# Aronszajn's intermediate Hamiltonians, which keep a few squares of a positive perturbation: one S–O σ bond and two lone pairs of hydrogen thioperoxide with its H3–O–S–H4 dihedral at 180°

Hydrogen thioperoxide (H₂OS, SMILES OS), turned about its O–S bond so that the dihedral H3–O–S–H4 is 180° (from 103°). Bond lengths in Å: O–S 1.66. We keep 6 electrons in 4 delocalized RHF/6-31G* orbitals, named by their main parts, and freeze the other 20. Filled in the mean field: 1 = σ(O–S) + sp(O), 2 = σ(O–S) − sp(O), 3 = p(O). Empty: 4 = σ*(O–S). The exchange integrals (pq|pq) listed below are rounded up, to keep the repulsion positive.

H = Σ h_pq E_pq + ½ Σ (pq|rs) (E_pq E_rs − δ_qr E_ps), where E_pq = a†_p↑ a_q↑ + a†_p↓ a_q↓. It is defined by these rounded integrals, in units of 10 millihartree, with h_pq = h_qp and (pq|rs) = (qp|rs) = (rs|pq). Any others are zero.
h11 = −433, h22 = −372, h33 = −382, h44 = −256, h12 = 15, h14 = −60, h24 = −51
(11|11) = 80, (11|22) = 65, (11|33) = 68, (11|44) = 55, (22|22) = 68, (22|33) = 64, (22|44) = 49, (33|33) = 77, (33|44) = 48, (44|44) = 51
(12|12) = 12, (13|13) = 11, (14|14) = 10, (23|23) = 5, (24|24) = 9, (34|34) = 3
(11|12) = −1, (11|14) = 15, (11|24) = 8, (22|12) = −6, (22|14) = 8, (22|24) = 11, (33|12) = −5, (33|14) = 13, (33|24) = 12, (44|12) = 5, (44|14) = 5, (44|24) = 1
(12|14) = −1, (12|24) = −4, (13|23) = −3, (13|34) = 3, (14|24) = 6, (23|34) = 1

Proved bounds are rounded outwards, and the gaps between them come from the printed numbers. Means, estimates and other approximate numbers below are rounded one at a time, so a list of them can miss its exact total in the last digit, and one that shows as zero may just be small.

Let E be the lowest energy of 6 electrons in a singlet. The plan is to write H = B + V, where B's spectrum is known and V is positive, and then to keep just enough of V. We use the whole space to decide what to keep. But the proof needs V's action on only a few states, so it also works when there are infinitely many, provided that B has only finitely many levels, and no continuum, below E. Write n1 = E_11, T12 = E_12 + E_21 and so on.

## A trial state

H is small enough to diagonalize numerically, so we use the ground state and its energy to choose a short trial state, allowing up to nine configurations and 30 determinants in all. For an upper bound, mix these configurations, where |↑↓22⟩ means a†_1↑ a†_2↓ a†_3↑ a†_3↓ a†_4↑ a†_4↓ acting on the vacuum, and so on:
φ1 = |2220⟩
φ2 = |2022⟩
φ3 = |↑↓22⟩ − |↓↑22⟩
φ4 = |0222⟩
φ5 = |2202⟩
φ6 = |↑22↓⟩ − |↓22↑⟩
The determinant |2220⟩ has the energy −2·433 − 2·372 − 2·382 + 80 + 68 + 77 + 4·65 + 4·68 + 4·64 − 2·12 − 2·11 − 2·5 = −1417. By the Slater–Condon rules, the lower triangle of ⟨φi|H + 1417|φj⟩ is
φ1: 0
φ2: 9, 119
φ3: −12, 22, 328
φ4: 10, 12, 12, 203
φ5: 3, 5, 6, 11, 108
φ6: −4, 8, 12, −24, −6, 202
Take ψ = 200 φ1 − 16 φ2 + 9 φ3 − 9 φ4 − 4 φ5 + 3 φ6. Then ⟨ψ|H + 1417|ψ⟩ = −71883 and ⟨ψ|ψ⟩ = 40533, so E ≤ −1417 − 71883/40533 ≤ −1418.77.

## Choosing the solvable part

Taking V to be the whole repulsion would leave a lowest energy of about −2448, which is far too low. So put only the repulsion of the density's fluctuation into V. That is ½ Σ (pq|rs) δE_pq δE_rs, with each δE measured from its mean in φ1, and an exact Cholesky factorization shows that it is a sum of squares. What it leaves of H is
−1238 − 63.5 n1 − 25 n2 − 12 n3 + 11.5 n4 − 7 T12 + 2.5 T14 + 5 T24
Squaring a_p ± a_q and its adjoint bounds each ±T_pq by n_p + n_q, by 4 − n_p − n_q, and so by 2. Use the first if φ1 has fewer than two electrons in p and q, the second if it has more, and otherwise 2. Putting those squares into V too leaves
B = −1281 − 56.5 n1 − 18 n2 − 12 n3 + 11.5 n4

From here on, measure energies from −1417, so that the upper bound from ψ is −1.77. With the occupations written in a row, the lowest of B's 10 singlet levels are
−37 for 2220, −13.5 for 2211, −7.5 for 2121, 10 for 2202, 16 for 2112, 22 for 2022
Each square that we keep will have rank one, so adding it to B can lift only one level past a given energy. So a tight bound needs a square for each level of B below E. If no level lies between E and the energy of ψ, that is three squares.

## Keeping one square

Since V = H − B is positive, the Cauchy–Schwarz inequality gives V ≥ V|ψ⟩⟨ψ|V/⟨ψ|V|ψ⟩. More generally, for several states u,
V ≥ Σ V|u_j⟩ (S⁻¹)_jk ⟨u_k|V, with S_jk = ⟨u_j|V|u_k⟩,
because the difference is (1 − R)† V (1 − R), for R = Σ |u_j⟩ (S⁻¹)_jk ⟨u_k|V. Call B plus the right-hand side H′. It acts on each u just as H does, so it is best to start with a good trial state.
For the normalized ψ, V has a mean of about 34.1, and Vψ has a length of about 35.4, with 97% of its weight on 2220, leaving out any smaller parts.

The lowest levels of H′ are now about −13.50, −7.73 and −1.50. In its lowest state, the part of V that has been left out has a mean of about 54.50.

## The second square

Let w be the lowest state of H′, normalized, and V′ the part of V that is left out. Adding a state χ to the u raises the energy of w by ⟨χ|V′|w⟩²/⟨χ|V′|χ⟩, but the lowest level can't rise past the present second one. For each new square, we evaluate that formula for every configuration of up to six determinants that the u don't already span. The leading candidates are those in the top three, either by that formula or by their weight in w. Here are the leading candidates out of 10 configurations, with computed values.

|2220⟩: weight 0.000 in w, raises its energy by 0.00, new lowest level −13.50
|22↑↓⟩ − |22↓↑⟩: weight 1.000 in w, raises its energy by 54.50, new lowest level −7.73
|2202⟩: weight 0.000 in w, raises its energy by 0.00, new lowest level −13.50
|2↑↓2⟩ − |2↓↑2⟩: weight 0.000 in w, raises its energy by 1.53, new lowest level −13.14
|↑2↓2⟩ − |↓2↑2⟩: weight 0.000 in w, raises its energy by 1.67, new lowest level −12.85

Take χ1 = |22↑↓⟩ − |22↓↑⟩. For the normalized χ1, V has a mean of about 54.5, and Vχ1 has a length of about 57.3, with 90% of its weight on 2211, 5.1% on 1212 and 4.4% on 2112, leaving out any smaller parts.

The lowest levels of H′ are now about −7.73, −1.50 and 10.01. In its lowest state, the part of V that has been left out has a mean of about 62.77.

## The third square

|2220⟩: weight 0.044 in w, raises its energy by 1.50, new lowest level −7.29
|2↑2↓⟩ − |2↓2↑⟩: weight 0.956 in w, raises its energy by 62.76, new lowest level −1.81
|2022⟩: weight 0.000 in w, raises its energy by 2.17, new lowest level −7.24

Take χ2 = |2↑2↓⟩ − |2↓2↑⟩. For the normalized χ2, V has a mean of about 65.5, and Vχ2 has a length of about 67.3, with 95% of its weight on 2121 and 4.4% on 2022, leaving out any smaller parts.

The lowest levels of H′ are now about −1.81, 10.00 and 13.25. In its lowest state, the part of V that has been left out has a mean of about 0.02.
The lowest level is now within about 12% of the upper bound, which is our rule for stopping.

## Proving the bound

Completing squares in two different orders shows that the number of levels of H′ below L is the number of levels of B below L, less the number of negative eigenvalues of the Weinstein–Aronszajn matrix
W_jk = S_jk + ⟨u_j|V (B − L)⁻¹ V|u_k⟩.
Take L = −1.81, which has three levels of B below it. With the states as written, and not normalized, the lower triangle of W is about
ψ: −12846
χ1: 0, −377.00
χ2: −4152.4, 0, −1357.6
Gaussian elimination in exact arithmetic, on the unrounded matrix, gives pivots of about −12846, −377 and −15, of which three are negative. So H′ has no level below L, and E ≥ −1417 − 1.81 = −1418.81.

## Result

So −1418.81 ≤ E ≤ −1418.77 is proved for this Hamiltonian. The window is 0.04 wide (about 0.40 millihartree), against the 1.77 by which the upper bound lies below the mean-field determinant. Diagonalizing in floating point gives E ≈ −1418.80, which isn't part of the proof.

# The same method for 4 electrons in 5 orbitals of borirene with its B–H4 bond stretched to 1.65 Å

Borirene (C₂H₃B, SMILES B1C=C1, with its heavy atoms numbered from the left), with its B–H4 bond stretched from 1.15 to 1.65 Å. Bond lengths in Å: B–C2, B–C3 1.48; C2–C3 1.35. We keep 4 electrons in 5 localized RHF/cc-pVDZ orbitals, and freeze the other 16. Filled in the mean field: 1 = π(B–C2–C3), 2 = σ(B–H4). Empty: 3 = σ*(B–H4), 4 = p(B), 5 = π*(C2–C3). The exchange integrals (pq|pq) listed below are rounded up, to keep the repulsion positive.

H = Σ h_pq E_pq + ½ Σ (pq|rs) (E_pq E_rs − δ_qr E_ps), where E_pq = a†_p↑ a_q↑ + a†_p↓ a_q↓. It is defined by these rounded integrals, in millihartree, with h_pq = h_qp and (pq|rs) = (qp|rs) = (rs|pq). Any others are zero.
h11 = −1318, h22 = −1441, h33 = −1050, h44 = −1076, h55 = −937, h14 = −67, h23 = −71
(11|11) = 428, (11|22) = 228, (11|33) = 249, (11|44) = 356, (11|55) = 440, (22|22) = 520, (22|33) = 517, (22|44) = 344, (22|55) = 203, (33|33) = 551, (33|44) = 372, (33|55) = 221, (44|44) = 445, (44|55) = 331, (55|55) = 499
(12|12) = 4, (13|13) = 4, (14|14) = 61, (15|15) = 115, (23|23) = 144, (24|24) = 30, (34|34) = 30, (45|45) = 39
(11|14) = −38, (11|23) = 52, (22|14) = 57, (22|23) = −29, (33|14) = 62, (33|23) = −25, (44|14) = 50, (44|23) = 90, (55|14) = −74, (55|23) = 42
(12|13) = 3, (12|24) = 9, (12|34) = 9, (13|24) = 8, (13|34) = 9, (14|23) = 21, (15|45) = −63, (24|34) = 28

Let E be the lowest energy of 4 electrons in a singlet.

## A trial state

H is small enough to diagonalize numerically, so we use the ground state and its energy to choose a short trial state, allowing up to nine configurations and 30 determinants in all. For an upper bound, mix these configurations, where |↑↓↑↓0⟩ means a†_1↑ a†_2↓ a†_3↑ a†_4↓ acting on the vacuum, and so on:
φ1 = |22000⟩
φ2 = |20200⟩
φ3 = |02002⟩
φ4 = |02020⟩
φ5 = |↑↑↓↓0⟩ − 2|↑↓↑↓0⟩ + |↑↓↓↑0⟩ + |↓↑↑↓0⟩ − 2|↓↑↓↑0⟩ + |↓↓↑↑0⟩
φ6 = |00202⟩
φ7 = |20020⟩
φ8 = |00220⟩
The determinant |22000⟩ has the energy −2·1318 − 2·1441 + 428 + 520 + 4·228 − 2·4 = −3666. By the Slater–Condon rules, the lower triangle of ⟨φi|H + 3666|φj⟩ is
φ1: 0
φ2: 144, 897
φ3: 115, 0, 741
φ4: 61, 0, 39, 913
φ5: 126, 72, 0, 72, 11190
φ6: 0, 115, 144, 0, 0, 1626
φ7: 30, 30, 0, 4, −54, 0, 1053
φ8: 0, 61, 0, 144, 126, 39, 4, 1838
Take ψ = 100 φ1 − 15 φ2 − 15 φ3 − 6 φ4 − φ5 + 2 φ6 − 2 φ7 + φ8. Then ⟨ψ|H + 3666|ψ⟩ = −469724 and ⟨ψ|ψ⟩ = 10507, so E ≤ −3666 − 469724/10507 ≤ −3710.7.

## Choosing the solvable part

Taking V to be the whole repulsion would leave a lowest energy of about −5578, which is far too low. So put only the repulsion of the density's fluctuation into V. That is ½ Σ (pq|rs) δE_pq δE_rs, with each δE measured from its mean in φ1, and an exact Cholesky factorization shows that it is a sum of squares. What it leaves of H is
−2808 − 312 n1 − 294 n2 + 117.5 n3 + 21.5 n4 + 22.5 n5 − 12.5 T14 − 13.5 T23
Squaring a_p ± a_q and its adjoint bounds each ±T_pq by n_p + n_q, by 4 − n_p − n_q, and so by 2. Use the first if φ1 has fewer than two electrons in p and q, the second if it has more, and otherwise 2. Putting those squares into V too leaves
B = −2860 − 312 n1 − 294 n2 + 117.5 n3 + 21.5 n4 + 22.5 n5

From here on, measure energies from −3666, so that the upper bound from ψ is −44.7. With the occupations written in a row, the lowest of B's 50 singlet levels are
−406 for 22000, −90.5 for 21010, −89.5 for 21001, −72.5 for 12010, −71.5 for 12001, 5.5 for 21100, 23.5 for 12100, 225 for 20020
Each square that we keep will have rank one, so adding it to B can lift only one level past a given energy. So a tight bound needs a square for each level of B below E. If no level lies between E and the energy of ψ, that is five squares.

## Keeping one square

For the normalized ψ, V has a mean of about 325, and Vψ has a length of about 365, with 94% of its weight on 22000 and 3.9% on 20200, leaving out any smaller parts.

The lowest levels of H′ are now about −90.5, −89.5 and −73.1. In its lowest state, the part of V that has been left out has a mean of about 508.5.

## The second square

Here are the leading candidates out of 50 configurations, with computed values.

|22000⟩: weight 0.000 in w, raises its energy by 0.0, new lowest level −90.5
|2↑↓00⟩ − |2↓↑00⟩: weight 0.000 in w, raises its energy by 0.0, new lowest level −90.5
|2↑0↓0⟩ − |2↓0↑0⟩: weight 1.000 in w, raises its energy by 508.5, new lowest level −89.5
|20↑↓0⟩ − |20↓↑0⟩: weight 0.000 in w, raises its energy by 39.3, new lowest level −89.5
|0↑0↓2⟩ − |0↓0↑2⟩: weight 0.000 in w, raises its energy by 22.1, new lowest level −89.5

Take χ1 = |2↑0↓0⟩ − |2↓0↑0⟩. For the normalized χ1, V has a mean of about 509, and Vχ1 has a length of about 546, with 87% of its weight on 21010, 7.3% on 20110 and 4.4% on 01012, leaving out any smaller parts.

The lowest levels of H′ are now about −89.5, −73.1 and −71.5. In its lowest state, the part of V that has been left out has a mean of about 589.5.

## The third square

|22000⟩: weight 0.000 in w, raises its energy by 0.0, new lowest level −89.5
|2↑↓00⟩ − |2↓↑00⟩: weight 0.000 in w, raises its energy by 0.0, new lowest level −89.5
|2↑00↓⟩ − |2↓00↑⟩: weight 1.000 in w, raises its energy by 589.5, new lowest level −73.1
|↑↓0↑↓⟩ − |↑↓0↓↑⟩ − |↓↑0↑↓⟩ + |↓↑0↓↑⟩: weight 0.000 in w, raises its energy by 41.9, new lowest level −73.6
2|↑↑0↓↓⟩ − |↑↓0↑↓⟩ − |↑↓0↓↑⟩ − |↓↑0↑↓⟩ − |↓↑0↓↑⟩ + 2|↓↓0↑↑⟩: weight 0.000 in w, raises its energy by 8.5, new lowest level −86.6

Take χ2 = |2↑00↓⟩ − |2↓00↑⟩. For the normalized χ2, V has a mean of about 590, and Vχ2 has a length of about 619, with 91% of its weight on 21001 and 6.7% on 11011, leaving out any smaller parts.

The lowest levels of H′ are now about −73.1, −71.5 and −44.5. In its lowest state, the part of V that has been left out has a mean of about 497.2.

## The fourth square

|22000⟩: weight 0.023 in w, raises its energy by 1.2, new lowest level −72.6
|20200⟩: weight 0.000 in w, raises its energy by 0.0, new lowest level −73.1
|↑20↓0⟩ − |↓20↑0⟩: weight 0.976 in w, raises its energy by 497.1, new lowest level −71.5
|↑02↓0⟩ − |↓02↑0⟩: weight 0.000 in w, raises its energy by 33.7, new lowest level −71.5
|02020⟩: weight 0.000 in w, raises its energy by 22.5, new lowest level −71.5

Take χ3 = |↑20↓0⟩ − |↓20↑0⟩. For the normalized χ3, V has a mean of about 510, and Vχ3 has a length of about 556, with 84% of its weight on 12010, 6.7% on 10210, 5.0% on 02020 and 2.6% on 02002, leaving out any smaller parts.

The lowest levels of H′ are now about −71.5, −45.2 and 5.1. In its lowest state, the part of V that has been left out has a mean of about 533.5.

## The fifth square

|22000⟩: weight 0.000 in w, raises its energy by 0.0, new lowest level −71.5
|2↑↓00⟩ − |2↓↑00⟩: weight 0.000 in w, raises its energy by 0.0, new lowest level −71.5
|↑200↓⟩ − |↓200↑⟩: weight 1.000 in w, raises its energy by 533.5, new lowest level −45.2
|↑020↓⟩ − |↓020↑⟩: weight 0.000 in w, raises its energy by 34.5, new lowest level −52.0
|020↑↓⟩ − |020↓↑⟩: weight 0.000 in w, raises its energy by 21.2, new lowest level −62.9

Take χ4 = |↑200↓⟩ − |↓200↑⟩. For the normalized χ4, V has a mean of about 534, and Vχ4 has a length of about 563, with 90% of its weight on 12001, 6.5% on 10201 and 3.1% on 02011, leaving out any smaller parts.

The lowest levels of H′ are now about −45.2, 5.1 and 23.5. In its lowest state, the part of V that has been left out has a mean of about 0.9.
The lowest level is now within about 12% of the upper bound, which is our rule for stopping.

## Proving the bound

Take L = −45.3, which has five levels of B below it. With the states as written, and not normalized, the lower triangle of W is about
ψ: −8943
χ1: 0, −10231
χ2: 0, 0, −14325
χ3: −12122, 0, 0, −17804
χ4: 0, 0, 0, 0, −20538
Gaussian elimination in exact arithmetic, on the unrounded matrix, gives pivots of about −8943, −10231, −14325, −1374 and −20538, of which five are negative. So H′ has no level below L, and E ≥ −3666 − 45.3 = −3711.3.

## Result

So −3711.3 ≤ E ≤ −3710.7 is proved for this Hamiltonian. The window is 0.6 millihartree wide, against the 44.7 by which the upper bound lies below the mean-field determinant. Diagonalizing in floating point gives E ≈ −3711.0, which isn't part of the proof.

# The same method for one C=C bond and one C–H σ bond of the cation C=C([NH3+])CO

The cation C₃H₈NO⁺ (SMILES C=C([NH3+])CO, with its heavy atoms numbered from the left). Bond lengths in Å: C1–C2 1.32; C1–H7 1.08. We keep 6 electrons in 6 localized RHF/6-31G orbitals, and freeze the other 34. Filled in the mean field: 1 = σ(C1–C2), 2 = σ(C1–H7), 3 = π(C1–C2). Empty: 4 = π*(C1–C2), 5 = σ*(C1–H7), 6 = σ*(C1–C2). The exchange integrals (pq|pq) listed below are rounded up, to keep the repulsion positive.

H = Σ h_pq E_pq + ½ Σ (pq|rs) (E_pq E_rs − δ_qr E_ps), where E_pq = a†_p↑ a_q↑ + a†_p↓ a_q↓. It is defined by these rounded integrals, in units of 5 millihartree, with h_pq = h_qp and (pq|rs) = (qp|rs) = (rs|pq). Any others are zero.
h11 = −737, h22 = −622, h33 = −553, h44 = −510, h55 = −435, h66 = −470, h12 = −24, h15 = −7, h16 = −25, h25 = −66, h26 = −17, h34 = −32, h56 = −8
(11|11) = 153, (11|22) = 84, (11|33) = 105, (11|44) = 105, (11|55) = 83, (11|66) = 138, (22|22) = 139, (22|33) = 74, (22|44) = 82, (22|55) = 129, (22|66) = 88, (33|33) = 93, (33|44) = 94, (33|55) = 72, (33|66) = 101, (44|44) = 101, (44|55) = 80, (44|66) = 106, (55|55) = 130, (55|66) = 87, (66|66) = 135
(12|12) = 4, (13|13) = 14, (14|14) = 6, (15|15) = 4, (16|16) = 29, (23|23) = 4, (24|24) = 6, (25|25) = 32, (26|26) = 5, (34|34) = 29, (35|35) = 3, (36|36) = 6, (45|45) = 4, (46|46) = 9, (56|56) = 5
(11|12) = −1, (11|15) = −1, (11|16) = −2, (11|25) = 21, (11|26) = 7, (11|34) = −2, (22|12) = 5, (22|15) = 5, (22|16) = 17, (22|25) = 1, (22|34) = 22, (22|56) = 2, (33|16) = −3, (33|25) = 15, (33|26) = 4, (33|34) = −4, (44|25) = 18, (44|26) = 3, (44|56) = −1, (55|12) = 4, (55|15) = 4, (55|16) = 18, (55|25) = −4, (55|26) = −1, (55|34) = 21, (55|56) = 1, (66|12) = −1, (66|15) = −1, (66|16) = −1, (66|25) = 22, (66|26) = 5, (66|34) = −1, (66|56) = −1
(12|15) = 3, (12|16) = 3, (12|25) = 1, (12|26) = 3, (12|34) = 2, (12|56) = 3, (13|23) = 2, (13|24) = 4, (13|35) = 1, (13|36) = −1, (13|45) = 3, (13|46) = 10, (14|23) = 2, (14|24) = 2, (14|35) = 1, (14|36) = 5, (14|45) = 1, (15|16) = 1, (15|26) = 3, (15|34) = 1, (15|56) = 3, (16|25) = 7, (16|26) = −2, (16|34) = 22, (16|56) = −1, (23|24) = 4, (23|35) = 2, (23|36) = 2, (23|45) = 3, (23|46) = 2, (24|35) = 3, (24|36) = 1, (24|45) = 4, (24|46) = 3, (25|26) = 1, (25|34) = 7, (25|56) = −2, (26|34) = −2, (26|56) = 4, (34|56) = −1, (35|36) = 1, (35|45) = 3, (35|46) = 1, (36|45) = 1, (45|46) = 2

Let E be the lowest energy of 6 electrons in a singlet.

## A trial state

H is small enough to diagonalize numerically, so we use the ground state and its energy to choose a short trial state, allowing up to nine configurations and 30 determinants in all. For an upper bound, mix these configurations, where |↑2↓↑0↓⟩ means a†_1↑ a†_2↑ a†_2↓ a†_3↓ a†_4↑ a†_6↓ acting on the vacuum, and so on:
φ1 = |222000⟩
φ2 = |220200⟩
φ3 = |↑2↑↓0↓⟩ − 2|↑2↓↑0↓⟩ + |↑2↓↓0↑⟩ + |↓2↑↑0↓⟩ − 2|↓2↑↓0↑⟩ + |↓2↓↑0↑⟩
φ4 = |202020⟩
φ5 = |022002⟩
φ6 = |2↑↓↑↓0⟩ − |2↑↓↓↑0⟩ − |2↓↑↑↓0⟩ + |2↓↑↓↑0⟩
φ7 = |↑↑20↓↓⟩ − 2|↑↓20↑↓⟩ + |↑↓20↓↑⟩ + |↓↑20↑↓⟩ − 2|↓↑20↓↑⟩ + |↓↓20↑↑⟩
φ8 = |200220⟩
φ9 = |020202⟩
The determinant |222000⟩ has the energy −2·737 − 2·622 − 2·553 + 153 + 139 + 93 + 4·84 + 4·105 + 4·74 − 2·4 − 2·14 − 2·4 = −2431. By the Slater–Condon rules, the lower triangle of ⟨φi|H + 2431|φj⟩ is
φ1: 0
φ2: 29, 138
φ3: 132, 72, 4446
φ4: 32, 0, 0, 355
φ5: 29, 0, 72, 0, 530
φ6: −20, −2, −24, −2, 0, 880
φ7: 42, 0, 90, 24, 24, −72, 5592
φ8: 0, 32, 0, 29, 0, −20, 0, 495
φ9: 0, 29, 132, 0, 29, 0, 0, 0, 666
Take ψ = 200 φ1 − 37 φ2 − 5 φ3 − 18 φ4 − 10 φ5 + 4 φ6 − φ7 + 3 φ8 + 3 φ9. Then ⟨ψ|H + 2431|ψ⟩ = −574541 and ⟨ψ|ψ⟩ = 42187, so E ≤ −2431 − 574541/42187 ≤ −2444.61.

## Choosing the solvable part

Taking V to be the whole repulsion would leave a lowest energy of about −3908, which is far too low. So put only the repulsion of the density's fluctuation into V. That is ½ Σ (pq|rs) δE_pq δE_rs, with each δE measured from its mean in φ1, and an exact Cholesky factorization shows that it is a sum of squares. What it leaves of H is
−1822 − 158 n1 − 123 n2 − 83.5 n3 − 25.5 n4 + 44 n5 + 89.5 n6 − 19 T12 − 1.5 T15 − 2 T16 + 3 T25 − 0.5 T26 − 1.5 T34 − 6.5 T56
Squaring a_p ± a_q and its adjoint bounds each ±T_pq by n_p + n_q, by 4 − n_p − n_q, and so by 2. Use the first if φ1 has fewer than two electrons in p and q, the second if it has more, and otherwise 2. Putting those squares into V too leaves
B = −1915 − 139 n1 − 104 n2 − 83.5 n3 − 25.5 n4 + 37.5 n5 + 83 n6

From here on, measure energies from −2431, so that the upper bound from ψ is −13.61. With the occupations written in a row, the lowest of B's 175 singlet levels are
−137 for 222000, −79 for 221100, −58.5 for 212100, −23.5 for 122100, −21 for 220200, −16 for 221010, −0.5 for 211200, 4.5 for 212010, 20 for 202200
Each square that we keep will have rank one, so adding it to B can lift only one level past a given energy. So a tight bound needs a square for each level of B below E. If no level lies between E and the energy of ψ, that is six squares.

## Keeping one square

For the normalized ψ, V has a mean of about 113.8, and Vψ has a length of about 124.3, with 93% of its weight on 222000 and 1.6% on 022002, leaving out any smaller parts.

The lowest levels of H′ are now about −79.02, −58.50 and −23.50. In its lowest state, the part of V that has been left out has a mean of about 173.97.

## The second square

Here are the leading candidates out of 170 configurations, with computed values.

|222000⟩: weight 0.001 in w, raises its energy by 0.29, new lowest level −78.93
|22↑↓00⟩ − |22↓↑00⟩: weight 0.999 in w, raises its energy by 173.97, new lowest level −58.50
|202020⟩: weight 0.000 in w, raises its energy by 0.00, new lowest level −79.01
|↑2200↓⟩ − |↓2200↑⟩: weight 0.000 in w, raises its energy by 5.69, new lowest level −76.57
|↑2020↓⟩ − |↓2020↑⟩: weight 0.000 in w, raises its energy by 6.80, new lowest level −75.39

Take χ1 = |22↑↓00⟩ − |22↓↑00⟩. For the normalized χ1, V has a mean of about 174.0, and Vχ1 has a length of about 188.4, with 85% of its weight on 221100, 4.3% on 120201, 3.3% on 122001 and 2.9% on 201120, leaving out any smaller parts.

The lowest levels of H′ are now about −58.50, −23.50 and −21.38. In its lowest state, the part of V that has been left out has a mean of about 174.50.

## The third square

|222000⟩: weight 0.000 in w, raises its energy by 0.00, new lowest level −58.50
|22↑0↓0⟩ − |22↓0↑0⟩: weight 0.000 in w, raises its energy by 0.05, new lowest level −58.49
|2↑2↓00⟩ − |2↓2↑00⟩: weight 1.000 in w, raises its energy by 174.50, new lowest level −24.50
|2↑↓200⟩ − |2↓↑200⟩: weight 0.000 in w, raises its energy by 3.77, new lowest level −57.61
|↑22↓00⟩ − |↓22↑00⟩: weight 0.000 in w, raises its energy by 4.08, new lowest level −57.80

Take χ2 = |2↑2↓00⟩ − |2↓2↑00⟩. For the normalized χ2, V has a mean of about 174.5, and Vχ2 has a length of about 186.7, with 87% of its weight on 212100, 2.4% on 012102, 2.3% on 111201 and 1.9% on 122100, leaving out any smaller parts.

The lowest levels of H′ are now about −24.50, −21.38 and −16.02. In its lowest state, the part of V that has been left out has a mean of about 155.55.

## The fourth square

|22↑0↓0⟩ − |22↓0↑0⟩: weight 0.000 in w, raises its energy by 0.00, new lowest level −24.50
|2↑↓200⟩ − |2↓↑200⟩: weight 0.002 in w, raises its energy by 0.50, new lowest level −24.44
|↑22↓00⟩ − |↓22↑00⟩: weight 0.961 in w, raises its energy by 155.20, new lowest level −21.38
|↑02↓20⟩ − |↓02↑20⟩: weight 0.000 in w, raises its energy by 4.15, new lowest level −22.27
|02↑20↓⟩ − |02↓20↑⟩: weight 0.000 in w, raises its energy by 0.63, new lowest level −24.16

Take χ3 = |↑22↓00⟩ − |↓22↑00⟩. For the normalized χ3, V has a mean of about 165.5, and Vχ3 has a length of about 172.0, with 93% of its weight on 122100, 3.5% on 102120 and 2.3% on 212100, leaving out any smaller parts.

The lowest levels of H′ are now about −21.38, −16.02 and −16.01. In its lowest state, the part of V that has been left out has a mean of about 162.89.

## The fifth square

|222000⟩: weight 0.051 in w, raises its energy by 94.27, new lowest level −16.03
|220200⟩: weight 0.943 in w, raises its energy by 162.45, new lowest level −16.04
|202200⟩: weight 0.001 in w, raises its energy by 0.06, new lowest level −21.38
2|↑2↑↓0↓⟩ − |↑2↓↑0↓⟩ − |↑2↓↓0↑⟩ − |↓2↑↑0↓⟩ − |↓2↑↓0↑⟩ + 2|↓2↓↑0↑⟩: weight 0.000 in w, raises its energy by 7.25, new lowest level −18.40

Take χ4 = |220200⟩, which raises the energy of w the most, since we choose by that while the second level is below the upper bound. For the normalized χ4, V has a mean of about 159.0, and Vχ4 has a length of about 174.2, with 83% of its weight on 220200, 4.8% on 121101, 3.4% on 200220 and 2.8% on 222000, leaving out any smaller parts.

The lowest levels of H′ are now about −16.04, −16.02 and −2.40. In its lowest state, the part of V that has been left out has a mean of about 11.83.

## The sixth square

|222000⟩: weight 0.907 in w, raises its energy by 0.06, new lowest level −16.02
|2↑20↓0⟩ − |2↓20↑0⟩: weight 0.024 in w, raises its energy by 4.96, new lowest level −16.02
|202200⟩: weight 0.017 in w, raises its energy by 5.26, new lowest level −16.02
|↑↓2200⟩ − |↓↑2200⟩: weight 0.001 in w, raises its energy by 0.92, new lowest level −16.02

Take χ5 = |202200⟩. For the normalized χ5, V has a mean of about 276.0, and Vχ5 has a length of about 285.3, with 94% of its weight on 202200, 2.5% on 102201 and 2.1% on 112200, leaving out any smaller parts.

The lowest levels of H′ are now about −16.02, −15.43 and −2.40. In its lowest state, the part of V that has been left out has a mean of about 163.66.

## The seventh square

|22↑0↓0⟩ − |22↓0↑0⟩: weight 0.999 in w, raises its energy by 163.64, new lowest level −15.43
|220↑↓0⟩ − |220↓↑0⟩: weight 0.000 in w, raises its energy by 4.36, new lowest level −15.43
|2↑↓200⟩ − |2↓↑200⟩: weight 0.000 in w, raises its energy by 0.03, new lowest level −16.02
|202↑↓0⟩ − |202↓↑0⟩: weight 0.000 in w, raises its energy by 0.08, new lowest level −16.00
|02↑0↓2⟩ − |02↓0↑2⟩: weight 0.000 in w, raises its energy by 3.27, new lowest level −15.43

Take χ6 = |22↑0↓0⟩ − |22↓0↑0⟩. For the normalized χ6, V has a mean of about 164.0, and Vχ6 has a length of about 175.3, with 88% of its weight on 221010, 2.7% on 021012, 2.6% on 120111 and 2.6% on 220110, leaving out any smaller parts.

The lowest levels of H′ are now about −15.43, −2.43 and 4.31. In its lowest state, the part of V that has been left out has a mean of about 6.71.
More squares could raise the bound further, but we allow only seven.

## Proving the bound

Take L = −15.43, which has six levels of B below it. With the states as written, and not normalized, the lower triangle of W is about
ψ: 24597
χ1: 1208.3, −544.18
χ2: 0, 0, −1142.0
χ3: 0, 0, −1195.1, −6476.0
χ4: 2044.0, −239.23, 0, 0, −4365.5
χ5: 8440.6, −56.488, 0, 0, −77.881, 2460.5
χ6: 0, 0, −1756.6, 607.00, 0, 0, −93990
Gaussian elimination in exact arithmetic, on the unrounded matrix, gives pivots of about 24597, −604, −1142, −5225, −4344, −7.3 and −90144, of which six are negative. So H′ has no level below L, and E ≥ −2431 − 15.43 = −2446.43.

## Result

So −2446.43 ≤ E ≤ −2444.61 is proved for this Hamiltonian. The window is 1.82 wide (about 9.1 millihartree), against the 13.61 by which the upper bound lies below the mean-field determinant. Diagonalizing in floating point gives E ≈ −2445.30, which isn't part of the proof.